Bounds on the magnetization curve of the spin-1/2 Heisenberg antiferromagnet on a bond-depleted honeycomb lattice, J = (1, 1/2, 1, 1/2)

Spins 1/2 sit on an infinite honeycomb lattice with 1/6 of its bonds removed. Its 2D cell has eight sites (A1 to A4, B1 to B4), and B2(0,1) is B2 shifted by (0,1) cells. Each cell's ten bonds form four symmetry classes:
class 1, J₁ = 1: A1–B4, A2–B1, A3–B2, A4–B3 (making dimers)
class 2, J₂ = 1/2: B1–B2(0,1), B3–B4(0,−1) (making dimers)
class 3, J₃ = 1: A1–A4, A2–A3 (making dimers)
class 4, J₄ = 1/2: A1–A2, A3–A4(1,0) (making dimers)
H = Σ J Sᵢ·Sⱼ − h Σ Sᶻᵢ counts each bond once, with ħ = 1. Bound the ground-state energy per site e at every h ≥ 0, and the field h* at which all spins become polarized.

Decimal bounds and ranges are rounded outwards (lower ends down, upper ends up). Gaps come from the rounded bounds.

Let c₁, c₂, c₃, c₄ be the mean of ⟨S·S⟩ over each class, and m that of ⟨Sᶻ⟩, which by site letter is m = (1/2)m(A) + (1/2)m(B). Then e = (1/2)c₁ + (1/8)c₂ + (1/4)c₃ + (1/8)c₄ − hm. A piece with total spin T has Tᶻ ≤ T, so any rising line under its levels, plotted against T, is an operator inequality in Tᶻ. Averaged over the piece's symmetry copies, it holds for these means in any state. S₁, S₂, … are a piece's spins as listed, and a sum of spins shares its letter with its quantum number.

The bond A1–B4 has levels −3/4, 1/4 at T = 0, 1, so c₁ ≥ max[−3/4, m(A) + m(B) − 3/4].
The bond B1–B2(0,1) likewise gives c₂ ≥ max[−3/4, 2m(B) − 3/4].
The bond A1–A4 likewise gives c₃ ≥ max[−3/4, 2m(A) − 3/4].
The bond A1–A2 likewise gives c₄ ≥ max[−3/4, 2m(A) − 3/4].
(a) On the three-arm star {A1, A2, A4, B4}, K = S₂+S₃+S₄ and T = S₁+K give S₁·K = (1/2)T(T+1) − (1/2)K(K+1) − 3/8. Its lowest level for each T is −3/4, −5/4, 3/4 at T = 0, 1, 2, and Tᶻ averages to 3m(A) + m(B). So
  c₁ + c₃ + c₄ ≥ max[−5/4, 6m(A) + 2m(B) − 13/4].
(b) On the two-arm star {A1, A4, B4}, K = S₂+S₃ and T = S₁+K give S₁·K = (1/2)T(T+1) − (1/2)K(K+1) − 3/8. Its lowest level for each T is −1, 1/2 at T = 1/2, 3/2, and Tᶻ averages to 2m(A) + m(B). So
  c₁ + c₃ ≥ max[−1, 3m(A) + (3/2)m(B) − 7/4].
(c) The two-arm star {B1, A2, B2(0,1)} has the levels of (b), and Tᶻ averages to m(A) + 2m(B). So
  c₁ + c₂ ≥ max[−1, (3/2)m(A) + 3m(B) − 7/4].

Minimizing e under these, with c₁ ≤ 1/4, c₂ ≤ 1/4, c₃ ≤ 1/4, c₄ ≤ 1/4, |m(A)| ≤ 1/2 and |m(B)| ≤ 1/2, gives a broken line:
h | optimal c₁, c₂, c₃, c₄ | optimal m(A), m(B) | e ≥
0 to 1/4 | −3/4, −1/4, −1/4, −1/4 | −1/4, 1/4 | −1/2
1/4 to 5/4 | −1/2, −1/2, −1/2, −1/4 | 1/8, 1/8 | −15/32 − (1/8)h
5/4 to 5/2 | −3/20, 1/4, −11/20, −11/20 | 1/10, 1/2 | −1/4 − (3/10)h
above 5/2 | 1/4, 1/4, 1/4, 1/4 | 1/2, 1/2 | 1/4 − (1/2)h
As e is concave in h, and its slope is at least −1/2, only the corners need proof, each by a positive combination of the inequalities:
  h = 0: e = (1/8)c₁ + (1/8)(c₁ + c₃ + c₄) + (1/8)(c₁ + c₃) + (1/8)(c₁ + c₂) ≥ −3/32 − 5/32 − 1/8 − 1/8 = −1/2
  h = 1/4: e = (1/8)(c₁ − m(A) − m(B)) + (1/8)(c₁ + c₃ + c₄) + (1/8)(c₁ + c₃) + (1/8)(c₁ + c₂) ≥ −3/32 − 5/32 − 1/8 − 1/8 = −1/2
  h = 5/4: e = (3/8)(c₁ − m(A) − m(B)) + (1/8)(c₂ − 2m(B)) + (1/8)(c₃ − 2m(A)) + (1/8)(c₁ + c₃ + c₄) ≥ −9/32 − 3/32 − 3/32 − 5/32 = −5/8
  h = 5/2: e = (1/2)(−m(B)) + (1/2)(c₁ − m(A) − m(B)) + (1/8)(c₂ − 2m(B)) + (1/4)(c₃ − 2m(A)) + (1/8)(c₄ − 2m(A)) ≥ −1/4 − 3/8 − 3/32 − 3/16 − 3/32 = −1

Trial states give upper bounds. In the cone state the spins have azimuth 0° at A1, 180° at A2, 0° at A3, 180° at A4, 0° at B1, 180° at B2, 0° at B3, 180° at B4 in every cell, and one polar angle θ. So e ≤ −(1/4) sin²θ + (1/4) cos²θ − (1/2)h cos θ, which is least at cos θ = (1/2)h, up to 1.
State 1 has each class-1 bond at its lowest level with T = Tᶻ = 0: c₁ = −3/4, c₂ = 0, c₃ = 0, c₄ = 0 and m = 0, so e ≤ −3/8.
State 2 has each class-3 bond at its lowest level with T = Tᶻ = 0, and the other spins up: c₁ = 0, c₂ = 1/4, c₃ = −3/4, c₄ = 0 and m = 1/4, so e ≤ −5/32 − (1/4)h.
State 3 has all spins up: c₁ = 1/4, c₂ = 1/4, c₃ = 1/4, c₄ = 1/4 and m = 1/2, so e ≤ 1/4 − (1/2)h.

The pieces are added one at a time below. Gaps are relative to 0.375, the size of the trial energy at h = 0. The last column is what the inequalities allow once e is at most the trial energy, before that is rounded.
h | e ≥ from bonds | with (a) | with (b) | with (c) | e ≤ | gap | m over its saturated value
0 | −0.750 | −0.625 | −0.563 | −0.500 | −0.375 (state 1) | 33% | ≤ 0.40
0.5 | −0.750 | −0.625 | −0.563 | −0.532 | −0.375 (state 1) | 42% | ≤ 0.63
1 | −0.750 | −0.625 | −0.605 | −0.594 | −0.406 (state 2) | 50% | ≤ 0.80
1.5 | −0.750 | −0.700 | −0.700 | −0.700 | −0.531 (state 2) | 45% | 0.05 to 0.94
2 | −0.875 | −0.850 | −0.850 | −0.850 | −0.750 (state 3) | 27% | 0.33 to 1.00

Above h = 5/2 the lower bound equals the polarized state's energy, so h* ≤ 5/2. The cone is lower than that state up to h = 2. Small tilts εu, with u = −5, 5, −5, 5, −2, 2, −2, 2 on A1, A2, A3, A4, B1, B2, B3, B4, do better. As Σ(uᵢ − uⱼ)² is 196, 32, 200 and 200 by class, they change a cell's energy by ε²/2 times hΣSᵢuᵢ² − ΣJSᵢSⱼ(uᵢ − uⱼ)² = 58h − 128, which is negative for h < 64/29. So 2.206 ≤ h* ≤ 2.500.